Ground-state phase diagram of the 4-state Potts model on the rectangular lattice

The infinite rectangular lattice consists of the integer points (x, y), with metric R² = x² + 2y². Each site has one of 4 colours s, and H = Σ J δ(sᵢ, sⱼ), counting each pair once, with couplings labelled by symmetry class.

class | R² | example | pairs per site
1 | 1 | (0,0) to (1,0) | 1
2 | 2 | (0,0) to (0,1) | 1
3 | 3 | (0,0) to (1,1) | 2

Bound the ground-state energy per site, E₀, for all real J₁, J₂ and J₃.

With spatial averages P = ⟨δ(sᵢ, sⱼ)⟩, the energy per site is E = J₁P₁ + J₂P₂ + 2J₃P₃. An inequality that holds in every state of a small cluster can be averaged over all the cluster's symmetry images. That makes it a linear constraint on these moments in any configuration, periodic or not. Below, a, b, c, … are the values on a cluster's sites, in order, and brackets give the classes of their pairs.

On the right triangle a (0,0), b (1,0), c (0,1) [ab in class 1; ac in 2; bc in 3], weights −1, 1, 1 give ⟨Σ N²⟩ = 3 − 2P₁ − 2P₂ + 2P₃ ≥ 1, or L₁ = 1 − P₁ − P₂ + P₃ ≥ 0. Here N is the total weight of the sites of one colour, and 4 integers with a given sum have the least Σ N² when as equal as possible.
On the sites of L₁, weights 1, −1, 1 give ⟨Σ N²⟩ = 3 − 2P₁ + 2P₂ − 2P₃ ≥ 1, or L₂ = 1 − P₁ + P₂ − P₃ ≥ 0.
On the sites of L₁, weights 1, 1, −1 give ⟨Σ N²⟩ = 3 + 2P₁ − 2P₂ − 2P₃ ≥ 1, or L₃ = 1 + P₁ − P₂ − P₃ ≥ 0.

These, with the obvious P₁ ≥ 0, P₂ ≥ 0 and P₃ ≥ 0, enclose a polytope with 5 vertices. As E is linear, its least value at a vertex bounds E₀ from below.

vertex | k with Lₖ = 0 | P₁ | P₂ | P₃ | E
I | 1, 2, 3 | 1 | 1 | 1 | J₁ + J₂ + 2J₃
II | 1, 2 | 1 | 0 | 0 | J₁
III | 1, 3 | 0 | 1 | 0 | J₂
IV | 2, 3 | 0 | 0 | 1 | 2J₃
V | – | 0 | 0 | 0 | 0

Periodic structures realize these:
I: colour 1 everywhere.
II: colour 1 where y ≡ 0 mod 2; otherwise colour 2 (2-site cell).
III: colour 1 where x ≡ 0 mod 2; otherwise colour 2 (2-site cell).
IV: colour 1 where x + y ≡ 0 mod 2; otherwise colour 2 (2-site cell).
V: colour 1 where 2x + y ≡ 0 mod 4; colour 2 for 1; colour 3 for 2; otherwise colour 4 (4-site cell).

As all 5 are realized, the bound is always exact. A realized vertex is a ground state wherever no adjacent vertex (in brackets) is lower:
I: J₂ + 2J₃ ≤ 0 (II), J₁ + 2J₃ ≤ 0 (III), J₁ + J₂ ≤ 0 (IV).
II: J₂ + 2J₃ ≥ 0 (I), J₂ ≥ J₁ (III), 2J₃ ≥ J₁ (IV), J₁ ≤ 0 (V).
III: J₁ + 2J₃ ≥ 0 (I), J₁ ≥ J₂ (II), 2J₃ ≥ J₂ (IV), J₂ ≤ 0 (V).
IV: J₁ + J₂ ≥ 0 (I), J₁ ≥ 2J₃ (II), J₂ ≥ 2J₃ (III), J₃ ≤ 0 (V).
V: J₁ ≥ 0 (II), J₂ ≥ 0 (III), J₃ ≥ 0 (IV).

The last table starts from the box in which each moment has its own range, and admits the Lₖ by cluster size. It counts the region's vertices and those that a structure realizes. The searches whose results were kept took under 0.01 s, with candidate clusters and inequalities already listed.

inequalities | vertices | realized | relative volume
none | 8 | 5 | 2.00
up to 3 sites | 5 | 5 | 1.00